A two-dimensional exciton on an ionized donor: a lower bound from the local energy, built term by term

Particles 1 and 2 move in the xy plane with masses 1 and 2 and charges −1 and 1, around a fixed particle 3 of charge 1. The distances of 1 and 2 from 3 are a and b, and from each other u. Throughout, ∇² stands for Σ∇ᵢ²/mᵢ and ∇f·∇g for Σ∇ᵢf·∇ᵢg/mᵢ, summed over the moving particles. E is the ground-state energy. In units with ħ = 1, in which the Coulomb energy of unit charges at unit distance is 1,
  H = −∇²/2 + V, with V = −1/a + 1/b − 1/u.
A large variational calculation gives E ≈ −2.0657 (computed), and the continuum starts at −2. The task is to prove a lower bound without a basis set.

The configurations are |a − b| ≤ u ≤ a + b. The cosines of the triangle's angles at 1, 2 and 3 are c₁ = (a² + u² − b²)/(2au), c₂ = (b² + u² − a²)/(2bu) and c = (a² + b² − u²)/(2ab). The lowest state is unique and has no nodes, so it is a function of a, b and u. With Δ = ∇²,
  |∇a|² = 1, |∇b|² = 1/2, |∇u|² = 3/2, ∇a·∇b = 0, ∇a·∇u = c₁, ∇b·∇u = c₂/2, Δa = 1/a, Δb = 1/(2b), Δu = 3/(2u).

The local energy of φ = exp(−S) is
  W = Hφ/φ = V + ΔS/2 − |∇S|²/2.
For any state ψ of this form, integration by parts gives ⟨ψ|H − W|ψ⟩ = ∫|∇ψ − ψ∇φ/φ|²/2 ≥ 0, so E ≥ inf W (Barta's inequality). Here S must be finite inside the region. It may have cusps, but no kink across a surface, which would add a delta function to W. W is concave in the coefficients of S, so optimizing them is a convex problem with one constraint for each configuration, and only a few constraints are active. Adding a multiple of f to S changes W at the rate Δf/2 − ∇S·∇f. It can raise the best bound by at most its coefficient times the sum of these rates, weighted by the active constraints' Lagrange multipliers. Limits are for ε → 0⁺. Where W diverges, the constraint is that its leading coefficient is not negative, and the rates are those of that coefficient. The rates use the printed coefficients. Multipliers and optimized values are only computed. The multipliers add up to 1, apart from those where W diverges, and negligible ones are left out. “Proved” means that W ≥ the bound, with its denominators cleared, was verified rigorously for all configurations by Bernstein subdivision. Proved bounds are rounded down, and the gaps and their percentages come from the bounds and E as printed.

Start with S = αa + βb + γu, for which
  W = (α − 2)/(2a) + (β + 4)/(4b) + (3γ − 4)/(4u) − α²/2 − β²/4 − 3γ²/4 − αγc₁ − βγc₂/2.
With γ = 1.34, β = 0 and α = 2, E ≥ −6.1 is proved, which leaves a gap of 4.0 to the computed E.
At the optimum, the active constraints are:
  (1) a = 1, b = 1/ε, u = 1/ε + 1 (particle 2 far away, in line on opposite sides of 3): W → −α²/2 − αγ − β²/4 − βγ/2 − 3γ²/4 + α/2 − 1, multiplier 0.5
  (2) a = 1/ε + 1, b = 1/ε, u = 1 (both far away, in line on the same side of 3): W → −α²/2 − αγ − β²/4 + βγ/2 − 3γ²/4 + 3γ/4 − 1, multiplier 0.5
  (3) a = ε, b = 1 + ε, u = 1 (particle 1 at 3, in line on the same side of 3): εW → α/2 − 1, multiplier 6.2
  (4) a = 1 + ε, b = 1, u = ε (particles 1 and 2 together): εW → 3γ/4 − 1, multiplier 4.8
Constraint (1) lies on a = ℓ, b = 1/ε, u = 1/ε + ℓ for some ℓ, where
  W → (α − 2)/(2ℓ) − (α + γ)²/2 − (β + γ)²/4.

Each new term comes from a scan of simple ones, with constants sized from the variational wave function. Every candidate in turn is added, with all the coefficients roughly optimized, and one is picked by how much of the gap it closes, with a penalty for a long Δf. The other candidates shown are sampled afterwards, favouring those that gain, but leaving out any that beat it or nearly tie. Pairs of the candidates shown are tried too, though some may be skipped. A pair is kept only if it looks clearly better than those tried that include the term picked and have no tiny coefficient. The search also tries dropping a term that it added earlier, or changing any constant in it. These tries are reported only when they are adopted.

Round 1. About 170 candidates are tried for a term δf, including these:
  f = ln(10 + a + b + u), Δf = 1/(a(10 + a + b + u)) + 1/(2b(10 + a + b + u)) + 3/(2u(10 + a + b + u)) − (3 + 2c₁ + c₂)/(10 + a + b + u)².
  f = au/(a + b + u), Δf = (a⁴ + 3a³b − 2a³u + 4a²b² − 4ab²u − 2b⁴ + 4b²u² + 2bu³)/(2abu(a + b + u)²).
  f = ln(5 + a + u), Δf = 1/(a(5 + a + u)) + 3/(2u(5 + a + u)) − (5 + 4c₁)/(2(5 + a + u)²).
  f = (b − u)²/(1 + b + u), Δf = (b − u)/(b(1 + b + u)) − 3(b − u)/(u(1 + b + u)) + 2(2 − c₂)/(1 + b + u) − (b − u)²/(2b(1 + b + u)²) − 3(b − u)²/(2u(1 + b + u)²) + 4(b − u)/(1 + b + u)² + 2(2 + c₂)(b − u)²/(1 + b + u)³.
Two more from the sample are left out, because their weighted sums of rates are unreliable.
With all the coefficients optimized again:
  f | rates at (1), (2), (3), (4) | weighted sum | best δ | bound
  ln(10 + a + b + u) | 0, 0, 0.042, 0.063 | 0.56 | no gain (meaning under about 1% of what is left to gain)
  au/(a + b + u) | −1.4, −1.6, 0.25, 0.38 | 1.9 | 0.79 | −4.8
  ln(5 + a + u) | 0, 0, 0.083, 0.13 | 1.1 | no gain
  (b − u)²/(1 + b + u) | 0, 10.5, 0, −0.938 | 0.75 | no gain
Keep au/(a + b + u), so that S = αa + βb + γu + δau/(a + b + u).
With δ = 0.8, γ = 0.97, β = 0.2 and α = 1.61, E ≥ −4.8 is proved, which leaves a gap of 2.7.
At the optimum, the active constraints are:
  (1) a = 1/ε, b = 1/ε, u = 2/ε (both far away, in line on opposite sides of 3): W → −α²/2 − αγ − αδ/2 − β²/4 − βγ/2 − 3γ²/4 − γδ/2 − δ²/8, multiplier 0.75
  (2) a = 2/ε, b = 1/ε, u = 1/ε (both far away, in line on the same side of 3): W → −α²/2 − αγ − αδ/2 − β²/4 + βγ/2 + βδ/4 − 3γ²/4 − 3γδ/4 − 3δ²/16, multiplier 0.25
  (3) a = ε, b = 1 + ε, u = 1 (particle 1 at 3, in line on the same side of 3): εW → α/2 + δ/4 − 1, multiplier 4.4
  (4) a = ε, b = 1.33ε, u = 0.33ε (both at 3, in line on the same side of 3): the coefficient of 1/ε in W, multiplier 1.6

Round 2. About 170 candidates are tried for a term ηf, including these:
  f = ln(1 + a + u), Δf = 1/(a(1 + a + u)) + 3/(2u(1 + a + u)) − (5 + 4c₁)/(2(1 + a + u)²).
  f = 1/(1 + a + u), Δf = −1/(a(1 + a + u)²) − 3/(2u(1 + a + u)²) + (5 + 4c₁)/(1 + a + u)³.
  f = a²/(b + u), Δf = 4/(b + u) − a²/(2b(b + u)²) − 3a²/(2u(b + u)²) − 4ac₁/(b + u)² + 2a²(2 + c₂)/(b + u)³.
  f = ab/(a + b + u), Δf = (a⁴ − 2a³b + a³u − 4ab³ + 2b⁴ + 2b³u)/(2abu(a + b + u)²).
With all the coefficients optimized again:
  f | rates at (1), (2), (3), (4) | weighted sum | best η | bound
  ln(1 + a + u) | 0, 0, 0.25, 2.8 | 5.6 | 1.0 | −3.39
  1/(1 + a + u) | 0, 0, −0.13, −2.8 | −5.1 | −0.95 | −2.94
  a²/(b + u) | −1.5, −3.0, 0, 1.7 | 0.85 | no gain
  ab/(a + b + u) | −0.45, 0.29, 0.25, −0.24 | 0.45 | no gain
Keep 1/(1 + a + u), so that S = αa + βb + γu + δau/(a + b + u) + η/(1 + a + u).
With η = −0.9, δ = 2.3, γ = 0.2, β = 0.4 and α = 0.93, E ≥ −2.98 is proved, which leaves a gap of 0.91.
At the optimum, the active constraints are:
  (1) a = 0.22, b = 0.75, u = 0.97 (in line on opposite sides of 3): multiplier 0.69
  (2) a = 0.15, b = 0.29, u = 0.14 (in line on the same side of 3): multiplier 0.14
  (3) a = 0.23, b = 0.4, u = 0.23 (30° apart as seen from 3): multiplier 0.09
  (4) a = 1.22, b = 0.97, u = 0.25 (in line on the same side of 3): multiplier 0.08
  (5) a = 1/ε, b = 1/ε + ε, u = ε (particles 1 and 2 together, both far away): εW → 3γ/4 + 3δ/8 − 1, multiplier 0.83

Round 3. About 170 candidates are tried for a term ζf, including these:
  f = (u − a)²/(0.5 + b), Δf = −2(u − a)/(a(0.5 + b)) + 3(u − a)/(u(0.5 + b)) + (5 − 4c₁)/(0.5 + b) − (u − a)²/(2b(0.5 + b)²) − 2c₂(u − a)/(0.5 + b)² + (u − a)²/(0.5 + b)³.
  f = ab/(1 + a + b), Δf = a/(2b(1 + a + b)) + b/(a(1 + a + b)) − 3a/(2(1 + a + b)²) − 3b/(1 + a + b)² + 3ab/(1 + a + b)³.
  f = (u − a)/(1 + a + u), Δf = −1/(a(1 + a + u)) + 3/(2u(1 + a + u)) − (u − a)/(a(1 + a + u)²) − 3(u − a)/(2u(1 + a + u)²) − 1/(1 + a + u)² + (5 + 4c₁)(u − a)/(1 + a + u)³.
  f = u²/(2 + a + b)², Δf = 6/(2 + a + b)² − 2u²/(a(2 + a + b)³) − u²/(b(2 + a + b)³) − 4u(2c₁ + c₂)/(2 + a + b)³ + 9u²/(2 + a + b)⁴.
  f = au/(a + u), Δf = (3a⁴ + a³u − 4ab²u + 2au³ + 2u⁴)/(2au(a + u)³).
  f = ln(2 + a + b − u), Δf = 1/(a(2 + a + b − u)) + 1/(2b(2 + a + b − u)) − 3/(2u(2 + a + b − u)) − (3 − 2c₁ − c₂)/(2 + a + b − u)².
  f = bu/(10 + a + b + u), Δf = 3b/(2u(10 + a + b + u)) + u/(2b(10 + a + b + u)) + c₂/(10 + a + b + u) − bu/(a(10 + a + b + u)²) − b(9 + 4c₁ + 2c₂)/(2(10 + a + b + u)²) − u(3 + 2c₂)/(2(10 + a + b + u)²) + 2bu(3 + 2c₁ + c₂)/(10 + a + b + u)³.
With all the coefficients optimized again:
  f | rates at (1), (2), (3), (4), (5) | weighted sum | best ζ | bound
  (u − a)²/(0.5 + b) | −2.2, 5.6, 3.9, −3.0, −1.5 | −1.9 | −0.26 | −2.67
  ab/(1 + a + b) | −0.32, 0.33, 0.036, −0.29, 0 | −0.19 | −0.18 | −2.91
  (u − a)/(1 + a + u) | −0.23, 1.8, 0.83, 0.091, 0 | 0.18 | 0.12 | −2.93
  u²/(2 + a + b)² | −0.47, 0.52, 0.38, 0.078, 0 | −0.21 | −0.57 | −2.85
  au/(a + u) | −0.68, −1.9, −1.1, −0.68, 0.75 | −0.27 | −0.31 | −2.89
  ln(2 + a + b − u) | 0.92, −1.5, −0.90, −0.38, 0 | 0.31 | 1.1 | −2.82
  bu/(10 + a + b + u) | −0.11, 0.19, 0.12, −0.043, 0.38 | 0.27 | 0.25 | −2.91
Keep (u − a)²/(0.5 + b), so that S = αa + βb + γu + δau/(a + b + u) + η/(1 + a + u) + ζ(u − a)²/(0.5 + b).
With ζ = −0.3, η = −0.5, δ = 0.5, γ = 0.62, β = 0.4 and α = 1.34, E ≥ −2.68 is proved, which leaves a gap of 0.61.
At the optimum, the active constraints are:
  (1) a = 0.147, b = 0.647, u = 0.7 (105° apart as seen from 3): multiplier 0.51
  (2) a = 0.45, b = 0.49, u = 0.14 (16° apart as seen from 3): multiplier 0.26
  (3) a = 1.07/ε, b = 0.09/ε, u = 1.02/ε (both far away, 54° apart as seen from 3): multiplier 0.23

Round 4. About 170 candidates are tried for a term κf, including these:
  f = b²/(0.5 + b), Δf = 2/(0.5 + b) − 5b/(2(0.5 + b)²) + b²/(0.5 + b)³.
  f = u(a − b)/(5 + a + b).
  f = (b − u)/(1 + b + u), Δf = 1/(2b(1 + b + u)) − 3/(2u(1 + b + u)) − (b − u)/(2b(1 + b + u)²) − 3(b − u)/(2u(1 + b + u)²) + 2/(1 + b + u)² + 2(2 + c₂)(b − u)/(1 + b + u)³.
  f = ln(0.5 + b), Δf = 1/(b(1 + 2b)²).
  f = u(a − b)/(2 + a + b).
One more from the sample is left out, because its weighted sum of rates is unreliable.
With all the coefficients optimized again:
  f | rates at (1), (2), (3) | weighted sum | best κ | bound
  b²/(0.5 + b) | 0.015, 0.17, 0.096 | 0.074 | 2.8 | −2.52
  u(a − b)/(5 + a + b) | 0.23, −0.090, −2.7 | −0.53 | −0.043 | −2.65
  (b − u)/(1 + b + u) | 0.47, −2.1, 0 | −0.31 | −0.26 | −2.59
  ln(0.5 + b) | −0.26, −0.19, 0 | −0.18 | −0.94 | −2.59
  u(a − b)/(2 + a + b) | 0.49, −0.19, −2.7 | −0.42 | −0.038 | −2.65
Keep b²/(0.5 + b), so that S = αa + βb + γu + δau/(a + b + u) + η/(1 + a + u) + ζ(u − a)²/(0.5 + b) + κb²/(0.5 + b).
With κ = 3, ζ = −0.26, η = −0.66, δ = 0.78, γ = 0.52, β = −2.26 and α = 1.23, E ≥ −2.54 is proved, which leaves a gap of 0.47.
At the optimum, the active constraints are:
  (1) a = 0.17, b = 0.84, u = 0.91 (109° apart as seen from 3): multiplier 0.64
  (2) a = 0.57, b = 0.49, u = 0.14 (12° apart as seen from 3): multiplier 0.15
  (3) a = 1/ε, b = 1/ε² + 1/ε, u = 1/ε² (both far away, in line on the same side of 3): multiplier 0.12
  (4) a = 1/ε, b = 1/ε, u = 2/ε (both far away, in line on opposite sides of 3): multiplier 0.09
  (5) a = ε, b = 2ε, u = ε (both at 3, in line on the same side of 3): εW → α/2 + β/8 + 3γ/4 − 7δ/128 − 5η/4 − 3/2, multiplier 0.24

Round 5. About 170 candidates are tried for a term νf, including these:
  f = (u − a)²/(1 + a + u), Δf = −2(u − a)/(a(1 + a + u)) + 3(u − a)/(u(1 + a + u)) + (5 − 4c₁)/(1 + a + u) − (u − a)²/(a(1 + a + u)²) − 3(u − a)²/(2u(1 + a + u)²) − 2(u − a)/(1 + a + u)² + (5 + 4c₁)(u − a)²/(1 + a + u)³.
  f = a²/(0.5 + a), Δf = 4/(0.5 + a) − 5a/(0.5 + a)² + 2a²/(0.5 + a)³.
  f = b²/(1 + a + u)², Δf = 2/(1 + a + u)² − 2b²/(a(1 + a + u)³) − 3b²/(u(1 + a + u)³) − 4bc₂/(1 + a + u)³ + 3b²(5 + 4c₁)/(1 + a + u)⁴.
  f = b(u − a)/(5 + a + u).
  f = (u − a)²/(2 + b), Δf = −2(u − a)/(a(2 + b)) + 3(u − a)/(u(2 + b)) + (5 − 4c₁)/(2 + b) − (u − a)²/(2b(2 + b)²) − 2c₂(u − a)/(2 + b)² + (u − a)²/(2 + b)³.
  f = ln(1 + a + b + u), Δf = 1/(a(1 + a + b + u)) + 1/(2b(1 + a + b + u)) + 3/(2u(1 + a + b + u)) − (3 + 2c₁ + c₂)/(1 + a + b + u)².
One more from the sample is left out, because its weighted sum of rates is unreliable.
With all the coefficients optimized again:
  f | rates at (1), (2), (3), (4), (5) | weighted sum | best ν | bound
  (u − a)²/(1 + a + u) | −0.41, −1.0, 8.1, 0.20, 0 | 0.58 | 0.079 | −2.48
  a²/(0.5 + a) | 1.15, −0.773, −2.14, −2.14, 0 | 0.17 | 0.11 | −2.50
  b²/(1 + a + u)² | 0.33, 0.74, 0, 0, 0 | 0.32 | 0.23 | −2.46
  b(u − a)/(5 + a + u) | −0.17, 0.22, 3.8, 0.20, 0 | 0.40 | 0.044 | −2.50
  (u − a)²/(2 + b) | −0.42, −0.89, 8.1, −0.5, 0 | 0.52 | 0.14 | −2.49
  ln(1 + a + b + u) | −0.41, 0.58, 0, 0, 1.4 | 0.16 | 1.3 | −2.42
Keep ln(1 + a + b + u), so that S = αa + βb + γu + δau/(a + b + u) + η/(1 + a + u) + ζ(u − a)²/(0.5 + b) + κb²/(0.5 + b) + ν ln(1 + a + b + u).
With ν = 1, κ = 4, ζ = −0.34, η = 0.3, δ = 0.3, γ = 0.53, β = −3.8 and α = 1.2, E ≥ −2.44 is proved, which leaves a gap of 0.37.

In all, S = 1.2a − 3.8b + 0.53u + 0.3au/(a + b + u) + 0.3/(1 + a + u) − 0.34(u − a)²/(0.5 + b) + 4b²/(0.5 + b) + ln(1 + a + b + u)
gives E ≥ −2.44. The gap is 9.3% of the first one, and 570% of the binding energy. Optimized, all the terms give −2.42, and leaving out one that was added earlier would give:
  without au/(a + b + u): −2.45
  without 1/(1 + a + u): −2.44
  without (u − a)²/(0.5 + b): −2.70
  without b²/(0.5 + b): −2.59